Bound states of a network with ten attractive vertices and two leads

The wires are DE, FL, GI, IK of length 1; AB, AC, AD, BJ, CM, EF, EG, EH, GJ, HK, IL, JM of length 2. Half-infinite leads start at F (two of them). A continuous ψ has the energy ∫ψ′² + Σαψ(vertex)², with α = −2 at A, B, C, H, I, L and M; α = −1 at D, G and K; α = 0 at E, F and J. Count the levels λ = −κ² below the continuum, and bound them.

Bounds on λ and κ are rounded outwards (lower ones down, upper ones up), and for the supersolution κ coth κℓ is rounded down and κ/sinh κℓ up. Percentages and factors come from the printed bounds, and are rounded up.

For given vertex values, named after the vertices, the least energy is approached with ψ linear on the wires and nearly constant on the leads:

−A²/2 − B² − C² + D²/2 + 5E²/2 + 3F²/2 + G² − H² + I²/2 + 3J²/2 + K²/2 − L²/2 − M² − AB − AC − AD − BJ − CM − 2DE − EF − EG − EH − 2FL − 2GI − GJ − HK − 2IK − IL − JM
= −(B + A/2 + J/2)² − (C + A/2 + M/2)² + (1/2)(D − A − 2E)² + (3/2)(F − E/3 − 2L/3)² − (H + E/2 + K/2)² + (3/4)(K + E/3 − 4I/3)² − (7/6)(L + 2E/7 + 3I/7)² − (13/21)(I − 10E/13 + 21G/13)² + (25/26)(E − 26A/25 − 33G/25)² + (47/50)(G − 66A/47 − 25J/47)² − (319/94)(A + 85J/638 − 47M/638)² + (3941/2552)(J − 1361M/3941)² − (3609/3941)M².

With seven negative squares, there are exactly seven negative levels.

Cutting every wire at its midpoint lowers all levels, and forcing ψ = 0 at a vertex's neighbours raises the lowest. Either way, each attractive vertex is left at the centre of a star, whose κ solves one equation.

vertex | cut star | pinned star
A | κ[3 tanh(κ)] = 2, κ ≤ 0.92 | κ[3 coth(2κ)] = 2, κ ≥ 0.517
B, C, H, M | κ[2 tanh(κ)] = 2, κ ≤ 1.2 | κ[2 coth(2κ)] = 2, κ ≥ 0.957
D, K | κ[tanh(κ/2) + tanh(κ)] = 1, κ ≤ 0.888 | unbound: Σ1/ℓ = 3/2 ≥ 1
G | κ[tanh(κ/2) + 2 tanh(κ)] = 1, κ ≤ 0.67 | unbound: Σ1/ℓ = 2 ≥ 1
I | κ[2 tanh(κ/2) + tanh(κ)] = 2, κ ≤ 1.107 | unbound: Σ1/ℓ = 5/2 ≥ 2
L | κ[tanh(κ/2) + tanh(κ)] = 2, κ ≤ 1.362 | κ[coth(κ) + coth(2κ)] = 2, κ ≥ 0.742

So −1.86 ≤ λ₁ ≤ −0.915.

For given vertex values, the least energy plus κ²∫ψ² is a quadratic form. Its matrix Q has the diagonal α + κ×(leads) + Σκ coth κℓ and the off-diagonals −κ/sinh κℓ. At κ = 1.12, (κ coth κℓ, κ/sinh κℓ) is (1.386, 0.818) for ℓ = 1; (1.145, 0.242) for ℓ = 2. Rounded down and applied to (5, 6, 21, 2, 1, 1, 1, 3, 2, 2, 2, 3, 20), Q gives

A: 1.435×5 − 0.242×(6 + 21 + 2) = 0.157
B: 0.290×6 − 0.242×(5 + 2) = 0.046
C: 0.290×21 − 0.242×(5 + 20) = 0.04
D: 1.531×2 − 0.242×5 − 0.818×1 = 1.034
E: 4.821×1 − 0.818×2 − 0.242×(1 + 1 + 3) = 1.975
F: 4.771×1 − 0.242×1 − 0.818×3 = 2.075
G: 2.676×1 − 0.242×(1 + 2) − 0.818×2 = 0.314
H: 0.290×3 − 0.242×(1 + 2) = 0.144
I: 1.917×2 − 0.818×(1 + 2) − 0.242×3 = 0.654
J: 3.435×2 − 0.242×(6 + 1 + 20) = 0.336
K: 1.531×2 − 0.242×3 − 0.818×2 = 0.7
L: 0.531×3 − 0.818×1 − 0.242×2 = 0.291
M: 0.290×20 − 0.242×(21 + 2) = 0.234

Such a positive vector with no negative row (a supersolution) makes Q positive semidefinite, so λ₁ ≥ −1.2544. In general Q has one negative pivot for each level below −κ². Take the pivots from A to M.

At κ = 1.115 they are 1.42, 0.241, 0.234, 1.47, 4.35, 4.74, 2.65, 0.269, 1.66, 3.14, 0.896, 0.330, 0.0020, and at 1.114 the negative one is M's −0.0031, so −1.2433 ≤ λ₁ ≤ −1.2409.
At κ = 1.027 they are 1.18, 0.062, 0.0031, −3.39, 4.72, 4.43, 2.44, 0.107, 1.43, 10.3, 0.196, 0.033, 0.943, and at 1.026 the negative ones are C's −0.0016 and M's −0.28, so −1.0548 ≤ λ₂ ≤ −1.0526.
At κ = 1.003 they are 1.12, 0.012, −0.351, 1.45, 3.94, 4.34, 2.38, 0.061, 1.36, 3.21, −0.463, 0.215, 0.014, and at 1.002 the negative ones are C's −0.43, K's −0.51 and M's −0.018, so −1.0061 ≤ λ₃ ≤ −1.0040.
At κ = 0.942 they are 0.960, −0.116, −0.048, 1.25, 3.64, 4.13, 2.23, −0.051, 1.21, 4.70, 2.41, 0.0014, 1.02, and at 0.941 the negative ones are B's −0.12, C's −0.050, H's −0.053 and L's −0.0012, so −0.8874 ≤ λ₄ ≤ −0.8854.
At κ = 0.818 they are 0.648, −0.404, −0.333, 1.03, 3.08, 3.70, 1.94, −0.272, 0.897, 2.89, 0.636, −0.407, 0.0028, and at 0.817 the negative ones are B's −0.41, C's −0.34, H's −0.27, L's −0.41 and M's −0.00046, so −0.6692 ≤ λ₅ ≤ −0.6674.
At κ = 0.621 they are 0.202, −1.29, −0.845, 0.662, 2.00, 3.02, 1.51, −0.615, 0.407, 2.13, −1.03, −0.0074, 0.219, and at 0.62 the negative ones are B's −1.3, C's −0.85, H's −0.62, K's −1.0, L's −0.013 and M's −0.092, so −0.3857 ≤ λ₆ ≤ −0.3844.
At κ = 0.443 they are −0.127, 0.779, −2.23, 0.191, −1.96, 2.67, 1.41, −0.662, 0.095, −0.883, 26.6, −0.463, 0.0054, and at 0.442 the negative ones are A's −0.13, C's −2.2, E's −2.1, H's −0.67, J's −1.0, L's −0.47 and M's −0.011, so −0.19625 ≤ λ₇ ≤ −0.19536.

Against those upper bounds, κ² of the deepest cut stars overstates the binding energies by at most 50%, 37%, 44%, 63%, a factor of 2.2, a factor of 3.2 and a factor of 4.4, and the supersolution, with κ set just above the numerical ground state's, overstates the first by at most 1.1%.